Moment bounds for a square of two-orbital ions with 11 electrons

The cluster has eight orbitals and 11 electrons, with model parameters in eV:
- ions A, B, C and D: orbitals a and b at ε = 0, with b raised by 0.5; U = 1.5, J = 0.3
Each atom has Σ εᵢnᵢ + U Σ nᵢ↑nᵢ↓, plus Kanamori's (U − 5J/2)nᵢnⱼ − 2J Sᵢ·Sⱼ + J(c†ᵢ↑c†ᵢ↓cⱼ↓cⱼ↑ + h.c.) for each pair of its orbitals. The hopping −t Σσ (c†ᵢσ cⱼσ + h.c.) has t = 1 for A(a)–B(a), B(a)–C(a), C(a)–D(a) and A(a)–D(a).

E(S) is this finite model's lowest energy with total spin S, measured from 11.6 eV, the rounded minimum without hopping. Do high-degree operators on single atoms or bilinears between atoms give the better lower bound?

Bounds are rounded outwards (lower ones down, upper ones up, after a tiny safety margin that can shift even round values). Gaps and percentages come from the printed numbers.

Writing n(s) for n electrons with spin s, the interacting atoms have these lowest energies at and near their fillings:
- A, B, C and D: 1(1/2) at 0; 2(0) at 1.417; 2(1) at 1.1; 3(1/2) at 3.5; 4(0) at 7

Without hopping, a lowest state has 2(1) on A, 3(1/2) on B, 3(1/2) on C and 3(1/2) on D, at 1.1 + 3.5 + 3.5 + 3.5. With it, numerical eigenvectors give E(1/2) ≤ −2.7891, E(3/2) ≤ −2.7773 and E(5/2) ≤ −1.9999. For certified lower bounds we minimize ⟨H⟩ over symmetric moments that make ⟨X†Y⟩ positive semidefinite for X and Y in one list for the whole cluster, in a state annihilated by Σnᵢ − 11, by the total Sᶻ − S and S⁺, and by operators that lead to an impossible sector. The list always has 1, c, c† and the bilinears within each atom.

One route adds the bilinears between atoms, which gives the D, Q and G conditions. The other makes each interacting atom's density matrix positive, and adds the spin-½ parts of its cubic operators c†cc and quintic ones c†c†ccc, with adjoints, in which just one orbital, a hopping one, appears an odd number of times. For example, with A's orbitals numbered in order, the commutator of c₁↑ with that atom's energy is 1.5n₁↓c₁↑ + 0.6n₂↑c₁↑ + 0.9n₂↓c₁↑ − 0.3S⁻₂c₁↓ + 0.3c†₁↓c₂↓c₂↑. Spin dressing adds Sᶻc↑ + S⁻c↓, with an ion's spin and another atom's hopping electron.

constraints | moments for each S | seconds | E(1/2) ≥ | E(3/2) ≥ | E(5/2) ≥ | gap/|E(1/2)|
atomic density matrices | 53, 53, 53 | 0.2 | −3.501 | −3.501 | −2.0001 | 26%
those + cubic | 109, 109, 109 | 0.6 | −2.8838 | −2.8640 | −2.0001 | 3.4%
those + cubic + quintic | 229, 229, 229 | 1.1 | −2.8282 | −2.8197 | −2.0001 | 1.4%
DQG | 101, 101, 101 | 0.7 | −2.8748 | −2.7963 | −2.0001 | 3.1%
DQG + atomic density matrices | 106, 106, 106 | 1.1 | −2.8748 | −2.7963 | −2.0001 | 3.1%
both routes | 266, 266, 266 | 1.9 | −2.8265 | −2.7902 | −2.0001 | 1.3%
both + spin dressing | 370, 370, 370 | 3.4 | −2.8109 | −2.7889 | −2.0001 | 0.78%

For the doublet, which hopping takes down to −2.79 eV, DQG leaves 2.2 times the gap that the atomic route does. The trial states put the quartet 11.8 meV above the doublet, and the table proves at least 0.2 meV. These are some uncertified optimal moments for S = 1/2, each rounded on its own, where a hop is Σσ (c†c + h.c.).

mean of | first row | with cubic | DQG | last row | trial state, symmetrized
electrons in A(a) | 1.500 | 1.462 | 1.490 | 1.494 | 1.500
electrons in A(b) | 1.250 | 1.288 | 1.260 | 1.256 | 1.250
spin squared on A | 1.062 | 0.939 | 0.967 | 0.930 | 0.935
hop A(a)–B(a) | 1.000 | 0.967 | 0.955 | 0.959 | 0.961
spin product of A and B | −0.292 | −0.251 | −0.228 | −0.159 | −0.100

Scaling every hopping changes the comparison as follows, leaving out S = 5/2 (within 1 meV throughout).

S | factor | E(S) ≤ | with cubic | gap | DQG | gap
1/2 | 0.25 | −0.4269 | −0.5001 | 17% | −0.4318 | 1.1%
1/2 | 0.5 | −0.9202 | −1.111 | 21% | −1.0113 | 9.9%
1/2 | 2 | −6.7028 | −6.832 | 1.9% | −6.7687 | 0.98%
1/2 | 4 | −14.6534 | −14.813 | 1.1% | −14.6980 | 0.30%
3/2 | 0.25 | −0.46339 | −0.5001 | 7.9% | −0.46377 | 0.082%
3/2 | 0.5 | −0.9503 | −1.110 | 17% | −0.9839 | 3.5%
3/2 | 2 | −6.6948 | −6.7627 | 1.0% | −6.7056 | 0.16%
3/2 | 4 | −14.6489 | −14.7020 | 0.36% | −14.6560 | 0.048%